Bottom of the lowest band, from local energies, in a hexagonal lattice with plane group p3

A particle in the infinite continuum has H = −∇² + V, where

V = 2 C₁ + C₂
C₁ = sin(2x − y) − sin(x − 2y) − sin(x + y)
C₂ = sin 2x − sin 2y − sin(2x − 2y)

The coordinates are the phases bᵢ·r of the cell's reciprocal basis, so ∇² = ∂x² + ∂x∂y + ∂y², with energies in units of ħ²b₁²/2m. Reciprocal vectors G = (h, j) have integer entries, and |G|² = h² + hj + j². Bound the least energy E₀, which is measured from V's mean.

Bounds are rounded outwards (lower ones down, upper ones up). Percentages come from the printed numbers.

Term by term V ≥ −(2×3 + 1×3) = −9, and subdividing the cell proves V ≥ v = −5.76. To improve on E₀ ≥ −5.76, write H = (∇ + ∇S)†·(∇ + ∇S) + ε, with S real and periodic. Here ε = V + ∇²S − |∇S|² is the local energy of exp(−S). The first term is nonnegative and annihilates exp(−S), so min ε ≤ E₀ ≤ max ε (Barta).

Build S from C₁ and C₂. Each symmetrized wave C below has −∇²C = tC, so its coefficient in ∇Cᵢ·∇Cⱼ is that in CᵢCⱼ times (tᵢ + tⱼ − t)/2.

wave | t | size at most
C₁ | 3 | 3
C₂ | 4 | 3
C₃ = cos(2x − y) + cos(x − 2y) + cos(x + y) | 3 | 3
C₄ = cos 2x + cos 2y + cos(2x − 2y) | 4 | 3
C₅ = cos(3x − y) + cos(2x − 3y) + cos(x + 2y) | 7 | 3
C₆ = cos(3x − 2y) + cos(2x + y) + cos(x − 3y) | 7 | 3
C₇ = cos 3x + cos 3y + cos(3x − 3y) | 9 | 3
C₈ = cos(4x − 2y) + cos(2x − 4y) + cos(2x + 2y) | 12 | 3
C₉ = cos(4x − y) + cos(3x − 4y) + cos(x + 3y) | 13 | 3
C₁₀ = cos(4x − 3y) + cos(3x + y) + cos(x − 4y) | 13 | 3
C₁₁ = cos 4x + cos 4y + cos(4x − 4y) | 16 | 3

C₁² = 3/2 − C₃ + C₇ − (1/2) C₈, so |∇C₁|² = 9/2 − (3/2) C₃ − (3/2) C₇ + (3/2) C₈
C₁C₂ = −(1/2) C₅ + (1/2) C₆ − (1/2) C₉ + (1/2) C₁₀, so ∇C₁·∇C₂ = (3/2) C₉ − (3/2) C₁₀
C₂² = 3/2 − C₄ + C₈ − (1/2) C₁₁, so |∇C₂|² = 6 − 2 C₄ − 2 C₈ + 2 C₁₁

For S = s₁C₁ + s₂C₂, ε has mean −4.5 s₁² − 6 s₂², and its terms include C₁ times 2 − 3 s₁ and C₂ times 1 − 4 s₂.

The coefficients 2/3 and 0.25 would make ∇²S cancel V. Tuned for a term-by-term estimate, S = 0.23 C₁ + 0.2 C₂ gives
ε = −0.47805 + 1.31 C₁ + 0.2 C₂ + 0.07935 C₃ + 0.08 C₄ + 0.07935 C₇ + 0.00065 C₈ − 0.138 C₉ + 0.138 C₁₀ − 0.08 C₁₁.
The waves add up to at most 6.317 in size, so E₀ ≥ −6.80, which is no better than v.

Tuned for the true minimum, S = 0.36 C₁ + 0.15 C₂ gives
ε = −0.7182 + 0.92 C₁ + 0.4 C₂ + 0.1944 C₃ + 0.045 C₄ + 0.1944 C₇ − 0.1494 C₈ − 0.162 C₉ + 0.162 C₁₀ − 0.045 C₁₁.
At (0, π/2), ε ≈ −2.59, and subdivision proves −2.77 ≤ ε ≤ 2.6 everywhere.

Since min ε is concave in S, it can be maximized numerically, and then proved by subdivision. The listed waves join S in order of their terms' sizes in the last ε above. The shortfall is measured from the upper end of −2.0218 ≤ E₀ ≤ −2.0217, which Ritz's method and a Schur complement give in 445 fully symmetric functions (the ground state is positive, so it has that symmetry).

waves in S | rounded coefficients of C₁, C₂ | E₀ ≥ | relative shortfall | time
C₁ and C₂ | 0.36, 0.15 | −2.76 | 37% | 24 ms
+ C₃, C₇ | 0.40, 0.14 | −2.59 | 28% | 27 ms
+ C₈, C₉, C₁₀ | 0.46, 0.19 | −2.37 | 17% | 62 ms
+ C₄, C₅, C₆, C₁₁ | 0.47, 0.19 | −2.27 | 12% | 61 ms
+ 11 more from the previous row's ε | 0.50, 0.19 | −2.16 | 6.8% | 0.2 s
+ 22 more from the previous row's ε | 0.53, 0.19 | −2.097 | 3.7% | 0.9 s

The dual of the first row minimizes the energy over densities subject only to the uncertainty relation ⟨−∇²⟩ ≥ (9/4) ⟨C₁⟩²/⟨9/2 − (3/2) C₃ − (3/2) C₇ + (3/2) C₈⟩ and those for other mixtures of C₁ and C₂. These means are uncertified:

mean of | relaxed density | ground state
C₁ | −1.6 | −1.5
C₂ | −0.64 | −0.53
−∇² | 1.1 | 1.4

Second-order perturbation theory gives −2²×(3/2)/3 − 1²×(3/2)/4 ≈ −2.375, which is provably too low, by about 17% of |E₀|.